A screened interlayer exciton

For layers 0.5 apart with screening length r₀ = 1, the attraction is modelled as v = ∫₀^∞ e^(−t) dt/√(r² + 0.25 + t²). In excitonic units the relative motion in the continuum plane has H = −½∇² + V, with V = −v. Enclose E, the second level with angular momentum m = 0.

Bounds are rounded outwards (lower ones down, upper ones up), and coefficients so as to lower each tangent and raise the parabola. Gaps and percentages come from the printed numbers.

Near 0, v ≈ 1.184, and far out v ≈ 1/r − 1.125/r³. Since V ≥ −1/r, the Coulomb level with one node, n = 3/2, gives E ≥ −1²/(2·1.5²) = −2/9. V is convex in 1/r, so it lies above its tangent at r = 2.9, −0.0425 − 0.792/r. Hence E ≥ −0.0425 − 0.792²/(2·1.5²) ≥ −0.1819. V is concave in r², so it lies below the parabola −0.1549 + 0.000564r² that touches at r = 9.5. Its frequency is ω = √0.001128, so E ≤ −0.1549 + 3ω ≤ −0.0541.

Some values, each from the unrounded v:
r | r·v | V | tangent | parabola
0.2 | 0.227 | −1.13 | −4.00 | −0.155
0.6 | 0.537 | −0.895 | −1.36 | −0.155
2 | 0.859 | −0.430 | −0.439 | −0.153
3 | 0.919 | −0.306 | −0.307 | −0.150
5 | 0.964 | −0.193 | −0.201 | −0.141
6 | 0.974 | −0.162 | −0.175 | −0.135
9 | 0.987 | −0.110 | −0.131 | −0.109
20 | 0.997 | −0.0499 | −0.0821 | 0.0707
30 | 0.999 | −0.0333 | −0.0689 | 0.353

Temple's E ≥ ⟨H⟩ − variance/(ρ − ⟨H⟩) needs a floor ρ under all but two levels of m = 0. The tangent at r = 6.7, with n = 5/2, gives −0.0058 − 0.9396²/(2·2.5²) ≥ −0.0765. That is used as ρ.

Lehmann's and Ritz's bounds from (1 + αr)exp(−αr), with a geometric sequence of α chosen afresh in each row. The moments (uncertified) are Ritz's, and the variance is that of the mixture with the highest Temple bound. Gaps are relative to the binding at the best upper bound.
functions | first α | ratio | ⟨r⟩ | ⟨v⟩ | variance | lower | upper | gap/binding | seconds, given the α
2 | 0.46 | 1.5 | 5.96 | 0.212 | 1.1e-4 | −0.1226 | −0.1200 | 0.022 | 0.1
3 | 0.39 | 2 | 6.27 | 0.203 | 3.1e-5 | −0.12093 | −0.12020 | 0.0061 | 0.03
4 | 0.4 | 1.5 | 6.26 | 0.203 | 3.2e-5 | −0.12091 | −0.12020 | 0.0059 | 0.03
6 | 0.3 | 1.5 | 6.18 | 0.204 | 1.8e-6 | −0.120317 | −0.120276 | 3.4e-4 | 0.2
9 | 0.4 | 1.3 | 6.18 | 0.204 | 6.6e-8 | −0.1202788 | −0.1202775 | 1.1e-5 | 0.08
13 | 0.3 | 1.3 | 6.18 | 0.204 | 1.6e-9 | −0.120277752 | −0.120277720 | 2.7e-7 | 0.1

So −0.120277752 ≤ E ≤ −0.120277720. Half of the variance comes from r < 0.14 with two functions, and from r < 21 with 13. Relative to the binding energy, the earlier lower bounds fall short of the best upper one by 85% (Coulomb) and 51% (tangent).

Some low levels:
m, level | tangent | parabola | lower | upper
0, 1 | −0.593 | −0.313 | −0.43679 | −0.43678
1, 1 | −0.1819 | −0.1138 | −0.16606 | −0.16605
0, 2 | −0.1819 | −0.0541 | −0.12028 | −0.12027
2, 1 | −0.0765 | −0.0541 | −0.07455 | −0.07454
1, 2 | −0.0765 | −0.0308 | −0.06770 | −0.06768
0, 3 | −0.0765 | −0.01992 | −0.05459 | −0.05458
So 2p lies at least 0.0457 below 2s, with which 1/r makes it degenerate. The first two s levels' upper bounds give binding energies in the ratio 3.6, against 9 for 1/r.